Rydberg blockade on a 17-site patch of the Lieb lattice, at detuning Δ = 1

17 atoms sit on a square grid of spacing 1 (dots are empty):
  .  .  .  .  1  .  .
  .  .  .  2  3  .  .
  .  .  4  .  5  .  .
  6  7  8  9 10 11 12
  .  . 13  . 14  .  .
  .  .  . 15 16  .  .
  .  .  .  . 17  .  .
A radius of 1.6 blockades 30 pairs. No such pair may be doubly excited. In units of half the Rabi frequency, H = −Σ σˣᵢ − Δk on the allowed configurations, where k counts excited atoms and Δ = 1. Bound the lowest energy E₀.

Bounds, including those on Hψ/ψ, ⟨k⟩ and the cliques' levels, are rounded outwards (lower ones down, upper ones up). Widths come from the printed bounds.

Keeping the blockade only inside the cliques {1}, {2,3,5}, {4}, {6,7}, {8,9,13}, {10,11,14}, {12}, {15,16,17} enlarges the space, which can only lower the energy. Each clique is then a superatom whose drive grows as √size, with lowest level −(1 + √(1 + 4×3))/2 > −2.303, −(1 + √(1 + 4×2))/2 = −2 and −(1 + √(1 + 4×1))/2 > −1.619, so E₀ ≥ −4×2.303 − 2 − 3×1.619 = −16.069.

Off-diagonal elements are ≤ 0, so E₀ ≥ min Hψ/ψ for any ψ > 0 (Barta). The N(k) configurations with k excitations leave at most F(k) atoms free to be excited. Take ψ = 0.95ᵏ. Then Hψ/ψ (last column) is lowest for an excited set that leaves the most free:
k | N | such a set | its free atoms | F | −k/0.95 − k − 0.95F ≥
0 | 1 | {} | {1…17} | 17 | −16.15
1 | 17 | {6} | {1…5,8…17} | 15 | −16.31
2 | 106 | {6,12} | {1…5,8,9,10,13…17} | 13 | −16.46
3 | 309 | {1,6,12} | {4,5,8,9,10,13…17} | 10 | −15.66
4 | 442 | {1,4,6,12} | {5,10,13…17} | 7 | −14.87
5 | 300 | {1,4,5,6,12} | {13…17} | 5 | −15.02
6 | 91 | {1,4,5,6,12,13} | {14,16,17} | 3 | −15.17
7 | 15 | {1,4,5,6,12,13,14} | {17} | 1 | −15.32
8 | 1 | {1,4,5,6,12,13,14,17} | {} | 0 | −16.43
So this ψ gives E₀ ≥ −16.46. From above, ψ = 1ᵏ weights the rows by N×1ᵏ ≈ 1, 17, 106, 309, 442, 300, 91, 15, 1. The unrounded weights give ⟨k⟩ ≥ 3.964, so E₀ ≤ −(1 + 2/1)⟨k⟩ ≤ −11.89.

Now let ψ be any function of k. Barta gives E₀ ≥ −15.19 if every ratio r(k) = ψ(k+1)/ψ(k) has F(k)r(k) ≤ 15.19 − k − k/r(k−1). Rounding each down:
  r(0) = 15.19/17 → 0.893
  r(1) = (15.19 − 1 − 1/0.893)/15 → 0.871
  r(2) = (15.19 − 2 − 2/0.871)/13 → 0.837
  r(3) = (15.19 − 3 − 3/0.837)/10 → 0.86
  r(4) = (15.19 − 4 − 4/0.86)/7 → 0.934
  r(5) = (15.19 − 5 − 5/0.934)/5 → 0.967
  r(6) = (15.19 − 6 − 6/0.967)/3 → 0.995
  r(7) = (15.19 − 7 − 7/0.995)/1 → 1.154
and finally 15.19 − 8 − 8/1.154 ≈ 0.26 ≥ 0. This is a tridiagonal eigenproblem with squared off-diagonals (k+1)F(k) = 17, 30, 39, 40, 35, 30, 21, 8. Rayleigh's upper bound replaces F(k) by its mean (k+1)N(k+1)/N(k), giving 17, 2²×106/17 ≈ 24.9, 3²×309/106 ≈ 26.2, 4²×442/309 ≈ 22.9, 5²×300/442 ≈ 17.0, 6²×91/300 ≈ 10.9, 7²×15/91 ≈ 8.08, 8²×1/15 ≈ 4.27.

Or each excited atom brings its own factor:
atoms | neighbours | factor | true occupation ≈
6 | 6: {7} | 1.34 | 0.72
12 | 12: {11} | 1.33 | 0.71
1, 17 | 1: {2,3} | 1.11 | 0.64
3, 16 | 3: {1,2,5} | 0.62 | 0.04
2, 15 | 2: {1,3,4,5} | 0.61 | 0.01
4, 13 | 4: {2,7,8,9} | 1.28 | 0.65
7 | 7: {4,6,8,13} | 0.47 | 0.003
8 | 8: {4,7,9,13} | 0.4 | 0.03
10 | 10: {5,9,11,14} | 0.73 | 0.06
11 | 11: {5,10,12,14} | 0.47 | 0.01
5, 14 | 5: {2,3,9,10,11} | 1.11 | 0.56
9 | 9: {4,5,8,10,13,14} | 0.47 | 0.001
Of the 1282 configurations, none is worse than the first of these three:
  {6,8} excited, {1,2,3,5,10,11,12,14,15,16,17} free: −2 − 1/1.34 − 1/0.4 − 4×1.11 − 2×0.61 − 2×0.62 − 0.73 − 0.47 − 1.33 ≥ −14.677
  none excited, all free: −4×1.11 − 2×0.61 − 2×0.62 − 2×1.28 − 1.34 − 3×0.47 − 0.4 − 0.73 − 1.33 ≥ −14.670
  {1,4,5,6,12,13,14,17} excited, none free: −8 − 4/1.11 − 2/1.28 − 1/1.34 − 1/1.33 ≥ −14.665
So E₀ ≥ −14.677, against −16.46 with one factor.

Barta's and Rayleigh's bounds, each optimized separately, with parameters counted after symmetry and widths relative to the 5.1826 that driving provably gains below −8:
  ψ(k), from the two tridiagonal eigenvalues (8 parameters): [−15.1842, −12.0488], 60%
  a factor per excited atom (12 parameters): [−14.6642, −13.1543], 29%
  × a function of k (19 parameters): [−14.0457, −13.1592], 17%
  × a factor per free atom (28 parameters, 0.2 s): [−13.3184, −13.1797], 2.7%
  × pair factors at distance 2 in the blockade graph (49 parameters, 0.4 s): [−13.2785, −13.1802], 1.9%
  eigenvector (all 1282 configurations): [−13.1827, −13.1826]

Eigenvectors also give E₀ ≥ −11.9279 at Δ = 0.75 and −14.5806 at 1.25. By concavity in Δ, the ground state's ⟨k⟩ lies between 4(13.1826 − 11.9279) = 5.0188 and 4(14.5806 − 13.1826) = 5.592.